The lowest band of a two-dimensional electron in a stepped magnetic field

H = −∂²/∂x² + (−i∂/∂y − A(x))² acts in the continuum plane. The field B = A′ is 2 for x < 0, 1 for 0 < x < 1, 0 for 1 < x < 2 and 1 for x > 2, and A(0) = 0. Enclose E, the bottom of the spectrum.

Bounds are rounded outwards (lower ones down, upper ones up), and the least values of G and the parabolas' minima are rounded down. Gaps come from the printed numbers.

Here A = 2x, x, 1 and x − 1 in turn. For ψ = e^(iky)f(x), the potential for f is (A − k)², with lowest level E(k). The commutator of the two velocities gives H ≥ B ≥ 0. Keeping some kinetic energy, H ≥ −0.4375∂²/∂x² + 0.75B, a potential with steps 1.5, 0.75, 0 and 0.75 whose spectrum starts above 0.564.

From above, take f = 4 + 3x − x² on −1 < x < 4, and 0 elsewhere.
x | ∫f² | ∫f′² | ∫Af² | ∫A²f²
−1 to 0 | 181/30 | 49/3 | −97/30 | 284/105
0 to 1 | 811/30 | 13/3 | 913/60 | 1121/105
1 to 2 | 1141/30 | 1/3 | 1141/30 | 1141/30
2 to 4 | 496/15 | 62/3 | 788/15 | 9368/105
The best k is ⟨A⟩ ≈ 0.9845, with energy 0.4000 + 1.3501 − 0.9692, so E ≤ 0.781.

At k = 1.1, for any continuous F, expanding ∫(f′ + Ff)² ≥ 0 bounds E(k) by the least of G = F′ − F² + (A − 1.1)².
x | F | G | least
below 0 | −1.48 + 1.6x | 0.6196 + 0.336x + 1.44x² | 0.600
0 to 0.25 | −1.48 + 1.56x | 0.5796 + 2.4176x − 1.4336x² | 0.579
0.25 to 0.5 | −1.35 + 1.04x | 0.4275 + 0.608x − 0.0816x² | 0.574
0.5 to 0.75 | −1.29 + 0.92x | 0.4659 + 0.1736x + 0.1536x² | 0.591
0.75 to 1 | −1.2 + 0.8x | 0.57 − 0.28x + 0.36x² | 0.562
1 to 1.25 | −1.12 + 0.72x | −0.5244 + 1.6128x − 0.5184x² | 0.570
1.25 to 1.5 | −0.97 + 0.6x | −0.3309 + 1.164x − 0.36x² | 0.561
1.5 to 1.75 | −0.91 + 0.56x | −0.2581 + 1.0192x − 0.3136x² | 0.565
1.75 to 2 | −0.98 + 0.6x | −0.3504 + 1.176x − 0.36x² | 0.561
2 to 2.25 | −1.22 + 0.72x | 3.6416 − 2.4432x + 0.4816x² | 0.582
2.25 to 2.5 | −1.31 + 0.76x | 3.4539 − 2.2088x + 0.4224x² | 0.571
2.5 to 2.75 | −1.31 + 0.76x | 3.4539 − 2.2088x + 0.4224x² | 0.566
2.75 to 3 | −1.31 + 0.76x | 3.4539 − 2.2088x + 0.4224x² | 0.574
above 3 | −1.73 + 0.9x | 2.3171 − 1.086x + 0.19x² | 0.769
So E(1.1) ≥ 0.561, against an uncertified estimate of 0.620. That is weaker than the commutator bound.

Outside −4 ≤ k ≤ 5, |A − k| ≥ 4 for 0 ≤ x ≤ 2. Any zero of A − k then has 2.5 magnetic lengths of uniform field on each side. Cut out with Neumann ends, that oscillator starts above 0.98|B|, and the potential is higher everywhere else, so E(k) ≥ 0.98. In between, E(k) − k² is a minimum of functions linear in k, so it's concave and lies above its chords. Fine step potentials bound E(k) at each node:
k | E(k) ≥ | parabola below E back to the last node (rounded) | its minimum
−4 | 1.999 | – | –
−2.5 | 1.992 | k² + 6.495333k + 11.980333 | 1.432 at −3.25
−1 | 1.775 | k² + 3.3553k + 4.1303 | 1.315 at −1.68
0.3 | 0.908 | k² + 0.0331k + 0.8081 | 0.807 at −0.02
0.9 | 0.632 | k² − 1.6600k + 1.3160 | 0.627 at 0.83
1 | 0.621 | k² − 2.0100k + 1.6310 | 0.621 at 1
1.11 | 0.620 | k² − 2.1191k + 1.7401 | 0.617 at 1.06
1.3 | 0.646 | k² − 2.2732k + 1.9111 | 0.619 at 1.14
1.9 | 0.851 | k² − 2.8583k + 2.6718 | 0.629 at 1.43
3 | 0.997 | k² − 4.7673k + 6.2988 | 0.617 at 2.38
4 | 0.999 | k² − 6.9980k + 12.9910 | 0.747 at 3.50
5 | 0.999 | k² − 9.0000k + 20.9990 | 0.749 at 4.50
The weakest stretch, 1.9 to 3, gives E ≥ 0.617.

Finite elements at k = 1.061 give E ≤ 0.619392. Adding nodes where the bound is weakest, with each E(k) bounded to five places:
nodes | weakest k | lower | gap/max abs(B) | seconds
2 | 0.56 | −19 | 9.8 | 0.9
4 | 2.95 | −3.2 | 1.9 | 1
7 | 4.00 | −0.01 | 0.31 | 2
11 | 1.11 | 0.6095 | 0.0049 | 4
16 | 1.06 | 0.619341 | 2.6e-5 | 5
With 16 nodes, the parabolas stay above the unrounded upper bound outside [1, 1.11], so any minimizing k lies there.

At k = 1.061, ⟨x⟩ ≈ 1.61, ⟨(A − k)²⟩ ≈ 0.223 and E″ ≈ 1.0, and the regions hold 0.0180, 0.2127, 0.4509 and 0.3184 of the state (uncertified). The band dips at least 0.380 below the bulk Landau level 1.